⁴⁸Cr in the f7/2–p3/2–p1/2–f5/2 shell model with a surface delta force

⁴⁸Cr is modelled as four protons and four neutrons outside an inert ⁴⁰Ca core, in the finite basis of the orbits 0f7/2, 1p3/2, 1p1/2 and 0f5/2 at ε = 0, 2.1, 4 and 6.5 MeV. They interact only through the surface delta force −4πA δ(Ω₁₂), with all radial integrals set to 1 and A = 0.5 MeV for pairs of isospin 0 and 0.4 MeV for isospin 1. Bound the ground-state energy E, the lowest of 1,963,461 levels.

Bounds are rounded outwards (lower ones down, upper ones up). Gaps come from the printed numbers, and each set of other percentages is rounded to sum to 100%, counting any unlisted rest.

Some diagonal elements of the interaction V, in MeV:
f7/2–f7/2, J = 0…7: −1.60, −1.05, −0.38, −0.49, −0.19, −0.47, −0.09, −0.82
f7/2–p3/2, J = 2…5: −0.69, −0.76, −0.06, −1.33 (T = 0) and −0.82, 0, −0.25, 0 (T = 1)
p3/2–p3/2, J = 0…3: −0.80, −0.60, −0.16, −0.60
Between J = 0 pairs in f7/2, p3/2, p1/2, f5/2, V ≈ [−1.60, −1.13, −0.80, −1.39; −1.13, −0.80, −0.57, −0.98; −0.80, −0.57, −0.40, −0.69; −1.39, −0.98, −0.69, −1.20].

Average over all determinants of protons (f7/2)⁴, neutrons (f7/2)⁴. Pair counts times means of the unrounded V, isospin 0 then 1, are 9·(−0.6667) + 19·(−0.2286) for f7/2–f7/2. With Σε = 0, this centroid gives E ≤ −10.34.

H is the sum over 28 pairs of V + (ε₁ + ε₂)/7, whose lowest eigenvalues, with their (J, T), are at least −4.251 (1, 0), −3.349 (0, 1), −2.842 (3, 0) and −2.456 (2, 0). So E ≥ 28·(−4.251) ≥ −119.03. By Yang's bound one pair state holds at most 8·34/(2·40) = 17/5 pairs, so filling the multiplets gives E ≥ (51/5)·(−4.251) + (51/5)·(−3.349) + (38/5)·(−2.842) ≥ −99.12.

Minimizing ⟨H⟩ over two-body density matrices that obey necessary conditions gives a lower bound. Coupled to good angular momentum, the matrix has 195 entries. D, Q and G require ⟨O†O⟩ ≥ 0 for O = aa, a†a† and a†a, and T1 and T2 require ⟨O†O + OO†⟩ ≥ 0 for a†a†a† and a†a†a, in blocks labelled by the rank and isospin of O. Where a row's optimum clearly violates a block not yet imposed, one is named.
conditions | blocks, largest size | E ≥ | gap | violated eigenvalue | time
D | 14, 8 | −119.01 | 1194% | G(0, 1): −1.2 | 80 ms
DQ | 28, 8 | −119.01 | 1194% | G(0, 1): −1.2 | 0.2 s
DG | 30, 13 | −28.98 | 122% | T2(5/2, 1/2): −0.11 | 0.3 s
DQG | 44, 13 | −28.98 | 122% | T2(5/2, 1/2): −0.11 | 0.3 s
+T1 | 63, 61 | −28.98 | 122% | T2(5/2, 1/2): −0.11 | 3 s
+T2 | 84, 183 | −24.84 | 73% | – | 40 s
From above, Hartree–Fock (0.3 s) gives −18.74. So −24.84 ≤ E ≤ −18.74 MeV, with the lower bound from the +T2 row, whose own certificate isn't printed. Gaps to that upper bound are shares of 8.40 MeV, the trial state's gain below the centroid, and include that state's own error.

In the trial state, the DQG certificate's squares make up its gap of 10.24 MeV (G 89%, D 11%). Of its 16 G blocks, these matter most. Listed, from unrounded values, are the lowest eigenvalue at the DQ optimum, the MeV lost if the block is dropped, its squares' value in the trial state, and the main transitions in its leading square.
block | eigenvalue | loss | value | transitions
(1, 0) | −1.22 | 5.7 | 1.33 | 49% f5/2→f5/2, 29% f7/2→f7/2, 11% f5/2→f7/2
(0, 1) | −1.22 | 5.1 | 0.01 | 41% f5/2→f5/2, 38% f7/2→f7/2, 13% p3/2→p3/2
(3, 0) | −1.21 | 2.7 | 1.38 | 25% f5/2→f5/2, 22% p1/2→f7/2, 19% f5/2→f7/2
(2, 1) | −1.22 | 2.2 | 1.15 | 25% p3/2→f7/2, 19% f5/2→p1/2, 13% f5/2→f7/2
(1, 1) | −0.27 | 1.8 | 1.34 | 49% f5/2→f7/2, 16% f7/2→f7/2, 9% p1/2→p3/2
(3, 1) | −1.19 | 1.4 | 1.48 | 28% p1/2→f7/2, 14% f7/2→f7/2, 13% f5/2→f7/2
(2, 0) | −1.19 | 0.88 | 0.76 | 47% f5/2→f7/2, 17% f5/2→p3/2, 9% p1/2→f5/2
(5, 0) | −1.19 | 0.36 | 0.58 | 39% f7/2→f7/2, 27% f5/2→f7/2, 16% f5/2→f5/2

The orbits' occupations (uncertified), and the number of pairs in the fullest J = 0 isotriplet, with I the total spin:
optimum | f7/2 | p3/2 | p1/2 | f5/2 | pairs | ⟨I²⟩
DQ | 3.58 | 1.61 | 0.75 | 2.06 | <0.001 | −430.2
DQG | 5.20 | 1.74 | 0.42 | 0.63 | 2.53 | 0.2
+T1 | 5.20 | 1.74 | 0.42 | 0.63 | 2.53 | 0.2
+T2 | 5.72 | 1.44 | 0.40 | 0.44 | 1.78 | 2.1
Hartree–Fock | 6.04 | 1.59 | 0.21 | 0.17 | 0.99 | 33.8

With ⟨H⟩ ≤ −18.74 added, the last rung proves that the lowest state has, on average, 2.55 to 7.87 nucleons in f7/2, 0.00 to 4.38 in p3/2, 0.00 to 2.25 in p1/2 and 0.00 to 2.21 in f5/2. So f7/2 holds at least 0.13 fewer than the 8 of simple filling.